Is there a gap in a qubit chain with the moves 0001 ↔ 0100 and 0101 ↔ 1001?

Each site of an infinite chain has the states |0⟩, |1⟩, and H = Σhᵢ, where hᵢ acts on 4 consecutive sites as P₁ + P₂ + P₃, with orthogonal projectors on
P₁: |0001⟩ − 3|0100⟩
P₂: |0101⟩ + 3|1001⟩
P₃: the span of |1011⟩, |1110⟩
Bound Δ, the infimum of the positive spectrum over all finite defects and domain walls between zero-energy states.

All bounds are rounded outwards (lower ones down, upper ones up). The percentage width comes from the printed bounds, as does the percentage after “at least”, which is rounded down.

The moves conserve the count N(1). Up to period 3, the repeating patterns on which no term acts are 0 and 1.

Upper bounds. H maps a finite defect in such patterns only to other shapes and positions of it, and any positive level among these is at least Δ (z is the Bloch phase per step, tried at ±1). A search of hundreds of defects for low levels gave these examples:
- …111 00 111… and …111 010 111… form a closed class, which stays in place. On it 10H = [[19,3], [3,21]]. Here the lowest level is (20 − √10)/10 ≤ 1.684.
- …111 000… cannot move. On it H = 1.
- …000 1 000… only hops, in steps of 2. On it 10H = 10 − 3z − 3z⁻¹. At z = 1 this is 2/5.
- …000 111… reaches more than 1000 shapes. Keeping 3, 10, 40, 200, 1000 of them, always adding the narrowest neighbour (widths up to 3, 5, 8, 10, 12), and minimizing ⟨H²⟩/⟨H⟩, which ignores zero modes, gives Δ ≤ 0.102, 0.0550, 0.0468, 0.0463, 0.0462.

On 5 sites, h₁+h₂ splits the strings on which it acts into connected classes:
00001 00100 (and 4 more with this spectrum): [[1,−3], [−3,9]]/10, eigenvalues 0, 1
00011 00101 01001: [[1,0,−3], [0,1,3], [−3,3,18]]/10, eigenvalues 0, 1/10, 19/10
01011 10011: [[11,3], [3,9]]/10, characteristic polynomial 10x² − 20x + 9, eigenvalues (10 − √10)/10, (10 + √10)/10
01110 (and 6 more with this spectrum): 1

On 7 sites, h₁+h₂+h₃+h₄ has these lowest classes:
0000110 0001010 0010010 0100010 0101000 1000010 1001000: [[1,0,−3,0,0,0,0], [0,2,3,−3,0,0,0], [−3,3,18,0,0,0,0], [0,−3,0,10,−3,0,0], [0,0,0,−3,10,0,3], [0,0,0,0,0,1,−3], [0,0,0,0,3,−3,18]]/10, eigenvalues 0, 0.0455, 0.0945, 0.719, 1.28, …
the 16 strings connected to 0000111: eigenvalues 0.00229, 0.0288, 0.0461, 0.0462, …
0001111 0010111 0100111: [[1,0,−3], [0,11,3], [−3,3,18]]/10, characteristic polynomial (x − 1)(100x² − 200x + 9), eigenvalues (10 − √91)/10, 1, (10 + √91)/10
0101010 0110010 1000110 1001010 1010010: [[2,3,0,3,0], [3,9,0,0,0], [0,0,1,0,−3], [3,0,0,10,3], [0,0,−3,3,18]]/10, characteristic polynomial x(10000x⁴ − 40000x³ + 50900x² − 21800x + 981), eigenvalues 0, 0.0508, 0.905, 1.09, 1.95
0101011 0110011 1000111 1001011 1010011: [[12,3,0,3,0], [3,9,0,0,0], [0,0,1,0,−3], [3,0,0,20,3], [0,0,−3,3,18]]/10, eigenvalues 0.0472, 0.693, 1.28, 1.69, …
1010101 1011001 1100011 1100101 1101001: [[2,3,0,3,0], [3,19,0,0,0], [0,0,1,0,−3], [3,0,0,10,3], [0,0,−3,3,18]]/10, characteristic polynomial (x − 1)(10000x⁴ − 40000x³ + 41900x² − 3800x + 81), eigenvalues 0.0328, 0.0648, 1, 1.94, …

Lower bounds. Let εₘ be the least nonzero level of m consecutive terms with open ends. Terms more than 3 apart commute, so their products are ≥ 0, and ‖h‖ ≤ 1. Squaring the block and adding its translates, as Knabe did, then gives Δ ≥ (mεₘ − 3²)/(m − 3), which no length below makes positive. More flexibly, a semidefinite program makes Σᵢⱼhᵢhⱼ/(m − |i − j|) − γΣhᵢ/m + Y⊗1 − 1⊗Y ≥ 0 on the block, where Y acts on the excited states of m − 1 terms, within each class of strings that they connect. Over all translates Y cancels and only distant products are missing, so H² ≥ γH and Δ ≥ γ.
m | largest matrix | εₘ ≥ | in the class of | unknowns in Y | γ | seconds
4 | 16 | 0.00228 | 0000111 | 76 | fails (≈ −0.90) | 0.07
5 | 30 | 0.00228 | 00001110 | 313 | fails (≈ −0.48) | 0.1
6 | 59 | 0.00252 | 000000111 | 1263 | 0.00522 | 2
7 | 117 | 0.000491 | 0000000011 | 5129 | 0.0434 | 34
8 | 253 | 0.000273 | 00000000111 | – | not run | 0.4

What mattered at m = 6. Each version of that inequality is limited by a worst block state (uncertified), whose products at distance 0, 1, … add up to about the best γ, in units of its energy. With Y = 0 it has <1, 57, 1, 5, 37, ≈0% of its energy on successive terms, whereas Y forces equal shares.
version | % of its energy in the leading parts of h | products by distance | γ
Y = 0 | P₂: 93, P₁: 6, P₃: 1 | 1.000, 0.285, −0.511, −1.723, 0.008, ≈0 | none
no products beyond distance 3 | P₁: 76, P₂: 24, the rest: <1 | 1.000, −0.422, −0.451, −0.287 | none
full | P₁: 77, P₂: 23, the rest: <1 | 1.0000, −0.4264, −0.2811, −0.3424, 0.0087, 0.0465 | 0.00522

So 0.0434 ≤ Δ ≤ 0.0462, a width of 6.1% of the upper bound. The level ε₈ ≤ 0.000274, with 45, ≈0, 49, 1, 4, 1, <1, <1% of its energy on successive terms, lies at least 99% below Δ: the ends put it inside the bulk gap.